Bounds on the spread of a 6σ hole in NaCN

NaCN is linear, in the order Na–C–N along z. It has Na–C = 2.23 Å and C–N = 1.17 Å. Ĥ is the Coulomb Hamiltonian of 10 electrons (14 more are frozen) in 9 orbitals: 6σ² 7σ² 8σ² 2π⁴ of Hartree–Fock (RHF) in cc-pVDZ, and the span of their 4 most occupied MP2 natural virtuals. Its rounded integrals define a finite-basis problem, not the continuum one. Energies are in eV, with totals counted from E(RHF) = −254.182 Eh. The Fock levels are 6σ −30.04 (58% on N), 7σ −14.28 (62% on N), 8σ −10.88 (50% on C), 2π −9.98 (55% on N), 3π 11.52 (54% on C), 9σ 16.88 and 10σ 33.95 (56% on C). Percentages are uncertified weights of orbitals on atoms and, below, of vectors in excitations i → a of the RHF determinant (only the largest are listed).

ψ is the lowest of 1436 ¹A₁ states (in C₂v). An electron is suddenly removed from 6σ. Bound the probability F(t) that the ion is left less than t above ψ, from k Lanczos steps on the normalized hole state. Their diagonal and off-diagonal elements a_k and b_k are fixed by its first 2k energy moments (ψ comes from an untimed, verified diagonalization). Bounds are rounded outwards. Widths are taken from the printed bounds; other table entries, intermediate steps and diagnostics use unrounded values.

The 6σ spin orbital has occupation 0.9955, and its hole spreads over 2308 ²A₁ states with mean a₁ = 30.400, against Koopmans' 30.04. The variance, b₁² = 6.563², is 28% 6σ 8σ → 9σ, 23% 7σ 2π → 3π and 18% 6σ 2π → 3π. By Cantelli, F(22) ≤ 6.563²/(6.563² + 8.400²) ≈ 0.380 and F(46) ≥ 15.600²/(6.563² + 15.600²) ≈ 0.849.

With a₂ = 49.343 and b₂ = 20.132, the orthonormal polynomials at t = 34 are p₁ = 3.600/6.563 = 0.5485 and p₂ = (−15.343×0.5485 − 6.563)/20.132 = −0.7440. So a line at 34 can hold at most 1/(1 + 0.5485² + 0.7440²) ≈ 0.540. It does so when the Lanczos matrix is extended to 3×3 with the diagonal element 34 − 20.132×0.5485/(−0.7440) ≈ 48.8, which gives the rounded weights 0.4465 at 24.8, 0.5393 at 34 and 0.0142 at 69.8. By the Chebyshev–Markov–Stieltjes inequalities, its weight below t, without and with that line, encloses the true one: F(34) is in [0.446, 0.986]. No gap is needed.

The chain goes on with (a, b) = (57.9, 30.3), (74.6, 35.2), …, and 32 steps take 170 ms. The table bounds F(t), and its last row the most that any cell of a fine partition of the energy axis can hold:
t | k = 1 | k = 2 | k = 4 | k = 8 | k = 16 | k = 32
22 | [0, 0.380] | [0, 0.217] | [0, 0.189] | [0.002, 0.147] | [0.003, 0.141] | [0.087, 0.130]
26 | [0, 0.691] | [0, 0.606] | [0, 0.565] | [0.013, 0.437] | [0.104, 0.212] | [0.127, 0.139]
28 | [0, 0.883] | [0, 0.880] | [0.013, 0.810] | [0.037, 0.708] | [0.119, 0.345] | [0.136, 0.233]
30 | [0, 0.997] | [0.037, 0.968] | [0.090, 0.942] | [0.121, 0.923] | [0.138, 0.894] | [0.181, 0.787]
32 | [0.055, 1] | [0.237, 0.981] | [0.279, 0.972] | [0.382, 0.957] | [0.670, 0.940] | [0.827, 0.922]
34 | [0.231, 1] | [0.446, 0.986] | [0.491, 0.980] | [0.641, 0.963] | [0.849, 0.943] | [0.890, 0.935]
38 | [0.572, 1] | [0.689, 0.994] | [0.750, 0.986] | [0.847, 0.969] | [0.910, 0.951] | [0.929, 0.941]
46 | [0.849, 1] | [0.859, 1] | [0.907, 0.994] | [0.928, 0.985] | [0.936, 0.976] | [0.943, 0.967]
any one line | ≤ 1 | ≤ 0.96 | ≤ 0.87 | ≤ 0.81 | ≤ 0.78 | ≤ 0.70

Diagonalization (uncertified) finds the main lines 0.13 at 21.79 (71% 7σ 2π → 3π), 0.052 at 27.13 (68% 8σ 2π² → 3π²), 0.55 at 30.11 (51% 6σ hole) and 0.11 at 30.96 (67% 7σ 2π² → 3π²). The widest interval left, at t = 30, is 0.11 eV from the line at 30.11. By k = 32, at least 30% of the 6σ hole is provably outside its strongest line.

For each hole, the same bounds on F at a window's two ends bound the weight in it:
hole | occupation | a₁ | b₁ | k | heaviest Ritz line | window | weight in it
6σ | 0.996 | 30.40 | 6.56 | 32 | 0.687 at 30.19 | 28 to 32 | [0.595, 0.785]
7σ | 0.991 | 14.71 | 7.90 | 32 | 0.831 at 12.06 | 10 to 14 | [0.830, 0.831]
8σ | 0.992 | 11.26 | 6.72 | 32 | 0.907 at 9.57 | 8 to 12 | [0.906, 0.907]
2π | 0.973 | 11.10 | 4.98 | 32 | 0.959 at 10.15 | 8 to 12 | [0.958, 0.960]